Contact forces on a line: energy bounds for ABC with masses 3 : 2 : 3

Particles on a continuous line, at zero total momentum, have H = Σpᵢ²/2mᵢ − Σgᵢⱼ δ(xᵢ − xⱼ), with ħ = 1, masses m_A = 3, m_B = 2 and m_C = 3, and couplings g_AC = 1, g_BC = 0 and g_AB = 1, 2 or 5. Bound the bottom E of the spectrum of ABC, and test its stability.

Bounds given as decimals are rounded outwards (lower ones down, upper ones up), and decimal values of ε down. Percentages come from the printed numbers.

Pairs. If the kinetic energy is shared out as Σaᵢⱼpᵢⱼ², with pᵢⱼ conjugate to xᵢ − xⱼ, each attractive pair contributes at least −g²/4a. With μ the reduced mass, the naive a = 1/(4μ) drops the pairs' overall motion, and Hall and Post's a = (mᵢ + mⱼ)/(2μΣm) does not. Their optimized version also mixes spectators' momenta into each pᵢⱼ (particles are numbered alphabetically). Percentages are gaps to the best upper bound, relative to its size.
For g_AB = 1, the attractive pairs AB and AC get a = (5/24, 1/6) and E ≥ −6/5 − 3/2 = −27/10 (94%), or a = (25/96, 1/4) and E ≥ −24/25 − 1 = −49/25 (41%). With p₁₂ = (p₁ − p₂)/2 + (61/198)p₃ and p₁₃ = (p₁ − p₃)/2 + (7/33)p₂, the shares can be a = (0.3901, 0.3189), rounded down, and E ≥ −1.425 (2.2%).
For g_AB = 2, the attractive pairs AB and AC get a = (5/24, 1/6) and E ≥ −24/5 − 3/2 = −63/10 (95%), or a = (25/96, 1/4) and E ≥ −96/25 − 1 = −121/25 (50%). With p₁₂ = (p₁ − p₂)/2 + (1/5)p₃ and p₁₃ = (p₁ − p₃)/2 + (7/20)p₂, the shares can be a = (0.4098, 0.2951), rounded down, and E ≥ −3.288 (1.7%).
For g_AB = 5, the attractive pairs AB and AC get a = (5/24, 1/6) and E ≥ −30 − 3/2 = −63/2 (98%), or a = (25/96, 1/4) and E ≥ −24 − 1 = −25 (57%). With p₁₂ = (p₁ − p₂)/2 + (13/106)p₃ and p₁₃ = (p₁ − p₃)/2 + (533/1146)p₂, the shares can be a = (0.4163, 0.2739), rounded down, and E ≥ −15.93 (0.31%).

Orderings. Cut space into the orderings of the particles, and split each contact's g into shares y and y′ for the two orderings that meet there. In one ordering, give the particles numbers u that step up by y from left to right. Completing the squares |∂ᵢΨ + 2mᵢuᵢΨ|², with Σmu shifted to 0, absorbs those shares and leaves the energy ε = −2[Σmu² − (Σmu)²/Σm], so E ≥ min ε. One choice is y = g/2. Another is Barta's, 2mᵢuᵢ = −∂ᵢ ln ψ for ψ = exp(−Σκᵢⱼ|xᵢ − xⱼ|) with κ = μg, and then ε is ψ's local energy. Mirror images are counted together.
For g_AB = 1, κ = 6/5 (AB), 3/2 (AC) and 0 (BC).
ordering | ε for y = g/2 | 2mu from ψ | its ε
ABC | −15/16 | −27/10, 6/5, 3/2 | −39/20
ACB | −15/16 | −27/10, 3/2, 6/5 | −39/20
BAC | −39/16 | −6/5, −3/10, 3/2 | −3/4
Halving is limited by BAC, where u = (0, 1/2, 1) and E ≥ −2[15/4 − (9/2)²/8] = −39/16 (75%). Barta's choice is limited by ABC, and gives E ≥ −39/20 (40%).
For g_AB = 2, κ = 12/5 (AB), 3/2 (AC) and 0 (BC).
ordering | ε for y = g/2 | 2mu from ψ | its ε
ABC | −15/4 | −39/10, 12/5, 3/2 | −87/20
ACB | −15/16 | −39/10, 3/2, 12/5 | −87/20
BAC | −87/16 | −12/5, 9/10, 3/2 | −39/20
Halving is limited by BAC, where u = (0, 1, 3/2) and E ≥ −2[39/4 − (15/2)²/8] = −87/16 (68%). Barta's choice is limited by ABC, and gives E ≥ −87/20 (35%).
For g_AB = 5, κ = 6 (AB), 3/2 (AC) and 0 (BC).
ordering | ε for y = g/2 | 2mu from ψ | its ε
ABC | −375/16 | −15/2, 6, 3/2 | −75/4
ACB | −15/16 | −15/2, 3/2, 6 | −75/4
BAC | −375/16 | −6, 9/2, 3/2 | −51/4
Halving is limited by ABC, where u = (0, 5/2, 5/2) and E ≥ −2[125/4 − (25/2)²/8] = −375/16 (48%). Barta's choice is limited by ABC, and gives E ≥ −75/4 (18%).

Best shares. Maximizing min ε, with y + y′ ≥ g at each contact, is a convex problem, whose solution is rounded here. The last column compares its multipliers with the orderings' probabilities in the best one-term trial state, each rounded so that they add up to 1. For g_AB = 1:
ordering | y | ε | probability
ABC | 0.644, −0.048 | −1.425 | 0.278 / 0.250
ACB | 0.596, 0.048 | −1.425 | 0.340 / 0.304
BAC | 0.356, 0.404 | −1.424 | 0.382 / 0.446
So E ≥ −1.425 (2.2%, 0.06 s).
For g_AB = 2:
ordering | y | ε | probability
ABC | 1.07, −0.27 | −3.267 | 0.357 / 0.333
ACB | 0.8, 0.27 | −3.267 | 0.248 / 0.210
BAC | 0.93, 0.2 | −3.303 | 0.395 / 0.457
So E ≥ −3.303, and with six decimals in y, E ≥ −3.281 (1.5%, 0.02 s).
For g_AB = 5:
ordering | y | ε | probability
ABC | 2.517, −1.074 | −15.92 | 0.427 / 0.416
ACB | 1.443, 1.074 | −15.92 | 0.130 / 0.117
BAC | 2.483, −0.443 | −15.94 | 0.443 / 0.467
So E ≥ −15.94, and with six decimals in y, E ≥ −15.925 (0.28%, 0.02 s).

Upper bounds. The state exp(−Σ c × gap between neighbours) is continuous if each rate c depends only on the two groups that the gap separates, and an ordering then has weight Π1/c, as does its mirror image.
For g_AB = 1, ψ has c = 27/10 (A|BC), 6/5 (B|AC) and 3/2 (C|AB), and the weighted mean of its ε gives E ≤ −27/20. Rates (2.5, 1.4, 1.7) give −1.380, and a sum of six such terms gives −1.395 (1.1 s).
For g_AB = 2, ψ has c = 39/10 (A|BC), 12/5 (B|AC) and 3/2 (C|AB), and the weighted mean of its ε gives E ≤ −63/20. Rates (3.7, 2.7, 1.7) give −3.206, and a sum of six such terms gives −3.232 (1 s).
For g_AB = 5, ψ has c = 15/2 (A|BC), 6 (B|AC) and 3/2 (C|AB), and the weighted mean of its ε gives E ≤ −63/4. Rates (7.2, 6.4, 1.8) give −15.852, and a sum of six such terms gives −15.880 (1.1 s).

Result. The same method bounds the fragments, whose energies are the break-up thresholds. For g_AB = 1, −1.425 ≤ E ≤ −1.395. The thresholds obey E(AC) ≥ −3/4, E(AB) ≥ −3/5 and E(BC) ≥ 0, so ABC is stable by at least 0.64. For g_AB = 2, −3.281 ≤ E ≤ −3.232. The thresholds obey E(AB) ≥ −12/5, E(AC) ≥ −3/4 and E(BC) ≥ 0, so ABC is stable by at least 0.83. For g_AB = 5, −15.925 ≤ E ≤ −15.880. The thresholds obey E(AB) ≥ −15, E(AC) ≥ −3/4 and E(BC) ≥ 0, so ABC is stable by at least 0.88.